Casimir bounds for Fe₇ as a sulfide-bridged trigonal prism with one end capped

All 7 sites are Fe³⁺ (s = 5/2). H = Σ J Sᵢ·Sⱼ over 12 bonds (model values, cm⁻¹):
J = 300 on 2–5, 3–6, 4–7
J = 250 on 2–3, 2–4, 3–4, 5–6, 5–7, 6–7
J = 200 on 1–2, 1–3, 1–4
Bound E₀, the lowest of its 279,936 energies, by splitting H into solvable pieces.

Bounds are rounded outwards (lower ones down, upper ones up). Gaps, the slack and its shares come from the printed numbers.

If H is a sum of pieces, E₀ is at least the sum of their lowest eigenvalues. S(A) sums the spins on the sites A, so S(A)² = Σ s(s+1) + 2Σ Sᵢ·Sⱼ. Two such spins of sizes a and b, coupled to c (written a ⊗ b → c), have S(A)·S(B) = [c(c+1) − a(a+1) − b(b+1)]/2. Images are under the 6 symmetries generated by (3 4)(6 7) and (2 3)(5 6).

Minimizing each bond, E₀ ≥ −3×200×(5/2)×(5/2 + 1) − 6×250×(5/2)×(5/2 + 1) − 3×300×(5/2)×(5/2 + 1) = −26250. That would need S₂·S(1,3,4,5) = −4×8.75 = −35, below its minimum −27.5.

A star is a site with some of its neighbours. A linear program shares the couplings among stars:
  125 S₂·S(1,3,4,5) ≥ −125×(5/2)×(10 + 1) = −3437.5; likewise S₃·S(1,2,4,6) and S₄·S(1,2,3,7)
  25 S₁·S(2,3,4) ≥ −25×(5/2)×(15/2 + 1) = −531.25
  125 S₅·S(2,6,7) ≥ −125×(5/2)×(15/2 + 1) = −2656.25; likewise S₆·S(3,5,7) and S₇·S(4,5,6)
  50 S₂·S(1,5) ≥ −50×(5/2)×(5 + 1) = −750; likewise S₃·S(1,6) and S₄·S(1,7)
Pairs in several pieces get their full J: 125 + 50 + 25 = 200 on 1–2; 2×125 = 250 on 2–3, 5–6; 2×125 + 50 = 300 on 2–5 (and pairs equivalent by symmetry). So E₀ ≥ −3×3437.5 − 531.25 − 3×2656.25 − 3×750 = −21062.5. No weights do better: ⟨Sᵢ·Sⱼ⟩ = −85/12 on 1–2, 1–3, 1–4; −6.25 on 2–3, 2–4, 3–4; −95/12 on 2–5, 3–6, 4–7; −20/3 on 5–6, 5–7, 6–7 obeys all such inequalities at this energy. But it makes S(1,2,3,4)² = 35 + 2×(−3×85/12 − 3×6.25) = −45, below its minimum 0.

Adding triangles and tetrahedra:
  100 S(1,2,3,4)² ≥ 0
  25 S(2,3,4)² ≥ 25×(1/2)×(3/2) = 18.75
  125 S(5,6,7)² ≥ 125×(1/2)×(3/2) = 93.75
  300 S₂·S₅ ≥ −300×(5/2)×(5/2 + 1) = −2625; likewise S₃·S₆ and S₄·S₇
Pairs in several pieces get their full J: 200 + 50 = 250 on 2–3 (and pairs equivalent by symmetry). Subtract the squares' s(s+1) terms, 850×8.75 = 7437.5. So E₀ ≥ 18.75 + 93.75 − 3×2625 − 7437.5 = −15200. Bicliques such as S(1,2)·S(3,4) gain nothing.

S(A)², S(B)² and S(A)·S(B) commute, so mixed pieces are solvable too, bonded or not:
  84 S₂·S(1,3,4,5) + 17 S(1,3,4,5)² is least at 5/2 ⊗ 6 → 7/2: 84×(−17.5) + 17×42 = −756 [3 images]
  10 S₂·S(3,4,5) + 2 S(3,4,5)² is least at 5/2 ⊗ 11/2 → 3: 10×(−16.25) + 2×35.75 = −91 [3 images]
  −34 S₅·S(1,3,4) + 12 S(1,3,4)² is least at 5/2 ⊗ 7/2 → 6: −34×8.75 + 12×15.75 = −108.5 [3 images]
  88 S₅·S(2,6,7) + 20 S(2,6,7)² is least at 5/2 ⊗ 11/2 → 3: 88×(−16.25) + 20×35.75 = −715 [3 images]
  −44 S₂·S(6,7) + 17 S(6,7)² is least at 5/2 ⊗ 3 → 11/2: −44×7.5 + 17×12 = −126 [3 images]
  118 S₂·S₅ ≥ −118×(5/2)×(5/2 + 1) = −1032.5; likewise S₃·S₆ and S₄·S₇
Pairs in several pieces get their full J: 84 + 2×34 + 2×24 = 200 on 1–2; 34 − 34 = 0 on 1–5; 2×84 + 34 + 24 + 2×10 + 4 = 250 on 2–3; 118 + 88 + 84 + 10 = 300 on 2–5; 40 + 34 + 4 − 34 − 44 = 0 on 2–6; 2×88 + 40 + 34 = 250 on 5–6 (and pairs equivalent by symmetry). Subtract the squares' s(s+1) terms, 612×8.75 = 5355. So E₀ ≥ −3×756 − 3×91 − 3×108.5 − 3×715 − 3×126 − 3×1032.5 − 5355 = −13842.

Any state's mean energy bounds E₀ from above. A collinear state with 3, 4, 5 down frustrates 1–2, 3–4, 6–7 and gives −3×1875 − 4×1562.5 − 2×1250 + 1250 + 2×1562.5 = −10000. In a coupled state Sᵢ acts as gᵢS(A) (projection theorem), with g = 1 at first. Joining A to B adds the energy K times the product S(A)·S(B), where K = Σ J gᵢgⱼ over the bonds between them:
  Align S(1,5) to 5: g = 1/2.
  Align S(3,7) to 5: g = 1/2.
  S(3,7) with S₄, 5 ⊗ 5/2 → 5/2: product (8.75 − 30 − 8.75)/2 = −15, K = 250×(1/2) + 300×(1/2) = 275, energy −4125; g scales by (30 − 15)/8.75 = 12/7 and −5/7.
  S(3,4,7) with S₆, 5/2 ⊗ 5/2 → 1: product (2 − 8.75 − 8.75)/2 = −7.75, K = 300×(6/7) + 250×(6/7) = 3300/7, energy −25575/7; g scales by 1/2 and 1/2.
  S(1,5) with S(3,4,6,7), 5 ⊗ 1 → 4: product (20 − 30 − 2)/2 = −6, K = 200×(3/7)×(1/2) + 200×(−5/14)×(1/2) + 250×(1/2)×(1/2) + 250×(3/7)×(1/2) = 1725/14, energy −5175/7; g scales by (30 − 6)/20 = 6/5 and −1/5.
  S(1,3…7) with S₂, 4 ⊗ 5/2 → 3/2: product (3.75 − 20 − 8.75)/2 = −12.5, K = 200×(3/5) + 250×(−3/35) + 250×(1/14) + 300×(3/5) = 2075/7, energy −51875/14.
So E₀ ≤ −4125 − 25575/7 − 5175/7 − 51875/14 < −12223, with S = 3/2.

method | certified E₀ | relative gap to −12854
12 bonds | ≥ −26250 | 104%
+ 49 stars | ≥ −21063 | 64%
+ 6 triangles and tetrahedra | ≥ −15200 | 18%
+ 6 bicliques | ≥ −15200 | 18%
18 pieces as above | ≥ −13842 | 7.7%
best mixed pieces found (<0.1 s) | ≥ −13830 | 7.6%
SDP, ⟨O†O⟩ ≥ 0 for O linear in the spins (6 moments, <0.1 s) | ≥ −14981 | 17%
SDP, O quadratic (56 moments, <0.1 s) | ≥ −13192 | 2.6%
collinear | ≤ −10000 | 22%
coupled | ≤ −12223 | 4.9%
matrix-product state (80 multiplets kept, S = 3/2, 1 s) | ≤ −12854 | 0

Uncertified ⟨Sᵢ·Sⱼ⟩, averaged over images, in the matrix-product state (coupled state in brackets): −1.75 (−2.57) on 1–2, −3.11 (−2.44) on 2–3, −7.53 (−7.21) on 2–5, −3.59 (−3.14) on 5–6. The last split's slack, −12854 + 13842 = 988, divides among its pieces by how far their means in that state (from unrounded correlations) exceed their minima:
piece | mean | minimum | share with images
118 S₂·S₅ | −888 | −1032.5 | 44%
−34 S₅·S(1,3,4) + 12 S(1,3,4)² | −62 | −108.5 | 14%
−44 S₂·S(6,7) + 17 S(6,7)² | −83 | −126 | 13%
84 S₂·S(1,3,4,5) + 17 S(1,3,4,5)² | −715 | −756 | 12%
88 S₅·S(2,6,7) + 20 S(2,6,7)² | −679 | −715 | 11%
10 S₂·S(3,4,5) + 2 S(3,4,5)² | −74 | −91 | 5%
Rounding makes the shares total 99%.